A one-dimensional mixture of four Bose gases with contact repulsion

Spinless particles fill an infinite line, with ħ = 1, total density 1 and pair potentials λc δ(x − x′). We bound the ground-state energy per particle, E, at λ = 0.05, 0.1, 0.5 and 10.

Species | Density | Mass | c with A | c with B | c with C | c with D
A (boson) | 0.6 | 1 | 8 | 2 | 1 | 0
B (boson) | 0.1 | 1 | 2 | 4 | 2 | 2
C (boson) | 0.1 | 5 | 1 | 2 | 5 | 5
D (boson) | 0.2 | 1 | 0 | 2 | 5 | 5

Bounds on E and e(γ) are rounded outwards (lower ones down, upper ones up). Gaps come from the printed numbers.

A Lieb–Liniger gas of density n, inverse mass μ and coupling g has the energy density μn³e(γ)/2, with γ = g/(μn). Here e rises from γ at weak coupling to π²/3, and is enclosed from its integral equation, at the unrounded γ. The lowest state of any symmetry is bosonic, so this is a lower bound for any set of species that share μ and g. Split H into such pieces, where the μ's of those that hold a species add to at most its 1/mass, and the g's of those that hold a pair to at most its λc. The pieces' energies add to a lower bound.

λ | Piece | n | μ | g | γ | e(γ) ≥ | Energy
0.05 | ABC | 0.8 | 0.11 | 0.05 | 0.568 | 0.4070 | 0.01146
0.05 | BCD | 0.4 | 0.066 | 0.05 | 1.89 | 1.012 | 0.00214
0.05 | AB | 0.7 | 0.15 | 0.05 | 0.476 | 0.3512 | 0.00903
0.05 | BD | 0.3 | 0.37 | 0.05 | 0.450 | 0.3351 | 0.00167
0.05 | CD | 0.3 | 0.024 | 0.033 | 4.58 | 1.696 | 0.00055
0.05 | A | 0.6 | 0.74 | 0.3 | 0.676 | 0.4691 | 0.03749
0.05 | D | 0.2 | 0.54 | 0.117 | 1.08 | 0.6792 | 0.00147
So E ≥ 0.0638. Unused coupling: CC 0.117, CD 0.167.
0.1 | ABC | 0.8 | 0.12 | 0.1 | 1.04 | 0.6593 | 0.02025
0.1 | BCD | 0.4 | 0.0775 | 0.089 | 2.87 | 1.317 | 0.00327
0.1 | AB | 0.7 | 0.15 | 0.1 | 0.952 | 0.6156 | 0.01584
0.1 | BD | 0.3 | 0.36 | 0.111 | 1.03 | 0.6526 | 0.00317
0.1 | A | 0.6 | 0.73 | 0.6 | 1.37 | 0.8080 | 0.06370
0.1 | C | 0.1 | 0.0025 | 0.311 | 1240 | 3.279 | 4×10⁻⁶
0.1 | D | 0.2 | 9/16 | 0.3 | 2.67 | 1.260 | 0.00284
So E ≥ 0.1090. Unused coupling: BC 0.011, CD 0.411.
0.5 | ABC | 0.8 | 0.175 | 0.5 | 3.57 | 1.491 | 0.0668
0.5 | BCD | 0.4 | 0.025 | 0.081 | 8.10 | 2.155 | 0.0017
0.5 | AB | 0.7 | 0.15 | 0.5 | 4.76 | 1.728 | 0.0445
0.5 | BD | 0.3 | 0.645 | 0.919 | 4.75 | 1.726 | 0.0150
0.5 | A | 0.6 | 0.675 | 3 | 7.41 | 2.086 | 0.1521
0.5 | D | 0.2 | 0.33 | 1.5 | 22.7 | 2.783 | 0.0037
So E ≥ 0.283. Unused coupling: BC 0.419, CC 1.919, CD 2.419.
10 | ABC | 0.8 | 0.2 | 5 | 31.3 | 2.907 | 0.1488
10 | AB | 0.7 | 0.8 | 15 | 26.8 | 2.851 | 0.3912
10 | D | 0.2 | 1 | 50 | 250 | 3.237 | 0.0129
So E ≥ 0.552. Unused coupling: AA 60, AC 5, BB 20, BC 15, BD 20, CC 45, CD 50.

From above, a group of species shares one Lieb–Liniger wavefunction, with μ averaged over its particles and g over its pairs. Groups that overlap are independent, and add the mean field λc n n′ for each two of their species. Separate domains divide the line; n is then the density inside one, and its energy is weighted by its share.

λ | Group | Domain (share) | n | μ | g | γ | e(γ) ≤ | Energy
0.05 | A | 1 (1) | 0.6 | 1 | 0.4 | 0.667 | 0.4641 | 0.05012
0.05 | B | 1 (1) | 0.1 | 1 | 0.2 | 2.00 | 1.051 | 0.00053
0.05 | CD | 1 (1) | 0.3 | 11/15 | 0.25 | 1.14 | 0.7042 | 0.00697
Mean field adds 0.01200, so E ≤ 0.0697.
0.1 | A | 1 (1) | 0.6 | 1 | 0.8 | 1.33 | 0.7925 | 0.08559
0.1 | B | 1 (1) | 0.1 | 1 | 0.4 | 4.00 | 1.585 | 0.00079
0.1 | CD | 1 (1) | 0.3 | 11/15 | 0.5 | 2.27 | 1.142 | 0.01131
Mean field adds 0.02400, so E ≤ 0.1217.
0.5 | A | 1 (1) | 0.6 | 1 | 4 | 6.67 | 2.004 | 0.2164
0.5 | BCD | 1 (1) | 0.4 | 0.8 | 61/32 | 5.96 | 1.913 | 0.0490
Mean field adds 0.0900, so E ≤ 0.356.
10 | A | 1 (0.79) | 60/79 | 1 | 80 | 105 | 3.169 | 0.5484
10 | D | 1 (0.79) | 20/79 | 1 | 50 | 198 | 3.225 | 0.0207
10 | B | 2 (0.13) | 10/13 | 1 | 40 | 52.0 | 3.052 | 0.0903
10 | C | 3 (0.08) | 1.25 | 0.2 | 50 | 200 | 3.226 | 0.0504
So E ≤ 0.710.

Method | λ = 0.05 | λ = 0.1 | λ = 0.5 | λ = 10
E ≥, pieces of one species (0.03 s per λ) | 0.0539 | 0.0914 | 0.227 | 0.359
E ≥, pieces of up to two species (0.08 s) | 0.0634 | 0.1083 | 0.279 | 0.530
E ≥, pieces of up to three species (0.1 s) | 0.0638 | 0.1090 | 0.283 | 0.552
E ≥, pieces of up to four species (0.09 s) | 0.0638 | 0.1090 | 0.283 | 0.552
E ≤, all independent | 0.0710 | 0.1256 | 0.398 | 3.760
E ≤, one group | 0.0789 | 0.1449 | 0.498 | 1.379
E ≤, all apart | 0.1246 | 0.2209 | 0.658 | 1.370
E ≤, best grouping | 0.0697 | 0.1217 | 0.356 | 0.710
best gap/upper bound | 8.5% | 10% | 21% | 22%